Lehmann's and Ritz's bounds from two functions for a quadratic-plus-quartic potential on the line

A particle on the line has H = −d²/dx² + V with V = x⁴/20 + x²/2 (ħ²/2m = 1). E₀ < E₁ < … are its levels among even states. Enclose E₀ and E₁ with 2 × 2 matrices.

Bounds, including those on roots, are rounded outwards (lower ones down, upper ones up). Percentage gaps come from the rounded numbers as printed.

By symmetry all formulas are written for x > 0.

The harmonic potential V₀ = x² has levels eₙ = 4n + 1. Since
  V − V₀ + 5/4 = x⁴/20 − x²/2 + 5/4 = (1/20)(x² − 5)² ≥ 0
min–max gives E₂ ≥ 9 − 5/4 = 31/4.

Put K = H − 31/4, and take χ₁ = φ = e^(−x²/2) and χ₂ = x²φ. Then Kχ₁ = (x⁴/20 − x²/2 − 27/4)φ and Kχ₂ = (x⁶/20 − x⁴/2 − 11x²/4 − 2)φ. Averaging over the normalized φ², ⟨xⁿ⁺²⟩/⟨xⁿ⟩ = (n + 1)/2, so ⟨x²⟩ = 1/2, ⟨x⁴⟩ = 3/4, ⟨x⁶⟩ = 15/8, ⟨x⁸⟩ = 105/16, ⟨x¹⁰⟩ = 945/32 and ⟨x¹²⟩ = 10395/64. Then
  A₁₁ = (χ₁, Kχ₁) = ⟨x⁴/20 − x²/2 − 27/4⟩ = 3/80 − 1/4 − 27/4 = −557/80
  A₁₂ = (χ₁, Kχ₂) = ⟨x⁶/20 − x⁴/2 − 11x²/4 − 2⟩ = 3/32 − 3/8 − 11/8 − 2 = −117/32
  A₂₂ = (χ₂, Kχ₂) = ⟨x⁸/20 − x⁶/2 − 11x⁴/4 − 2x²⟩ = 21/64 − 15/16 − 33/16 − 1 = −235/64
  B₁₁ = (Kχ₁, Kχ₁) = ⟨x⁸/400 − x⁶/20 − 17x⁴/40 + 27x²/4 + 729/16⟩ = 21/1280 − 3/32 − 51/160 + 27/8 + 729/16 = 62133/1280
  B₁₂ = (Kχ₁, Kχ₂) = ⟨x¹⁰/400 − x⁸/20 − 9x⁶/40 + 93x⁴/20 + 313x²/16 + 27/2⟩ = 189/2560 − 21/64 − 27/64 + 279/80 + 313/32 + 27/2 = 66797/2560
  B₂₂ = (Kχ₂, Kχ₂) = ⟨x¹²/400 − x¹⁰/20 − x⁸/40 + 51x⁶/20 + 153x⁴/16 + 11x² + 4⟩ = 2079/5120 − 189/128 − 21/128 + 153/32 + 459/64 + 11/2 + 4 = 103519/5120
and the overlaps are S = [[1, 1/2], [1/2, 3/4]]. A is negative definite, with determinant 6245/512.

Write E = 31/4 − s. Ritz's det(A + sS) = 0 is 1280s² − 13408s + 31225 = 0, with roots of at least 6.98016 and 3.49483. Lehmann's det(B + sA) = 0 is 39968000s² − 420110944s + 985053409 = 0, with roots of at most 6.98047 and 3.53072. The latter is Ritz's method for 1/K on the vectors Kχ, and gives lower bounds on E₀ and E₁, since K has no third negative level.

So 0.76953 ≤ E₀ ≤ 0.76984 and 4.21928 ≤ E₁ ≤ 4.25517, gaps of 0.0090% and 1.0% of the numerical spacing. The uncertified numerical values are 0.769573 and 4.231083.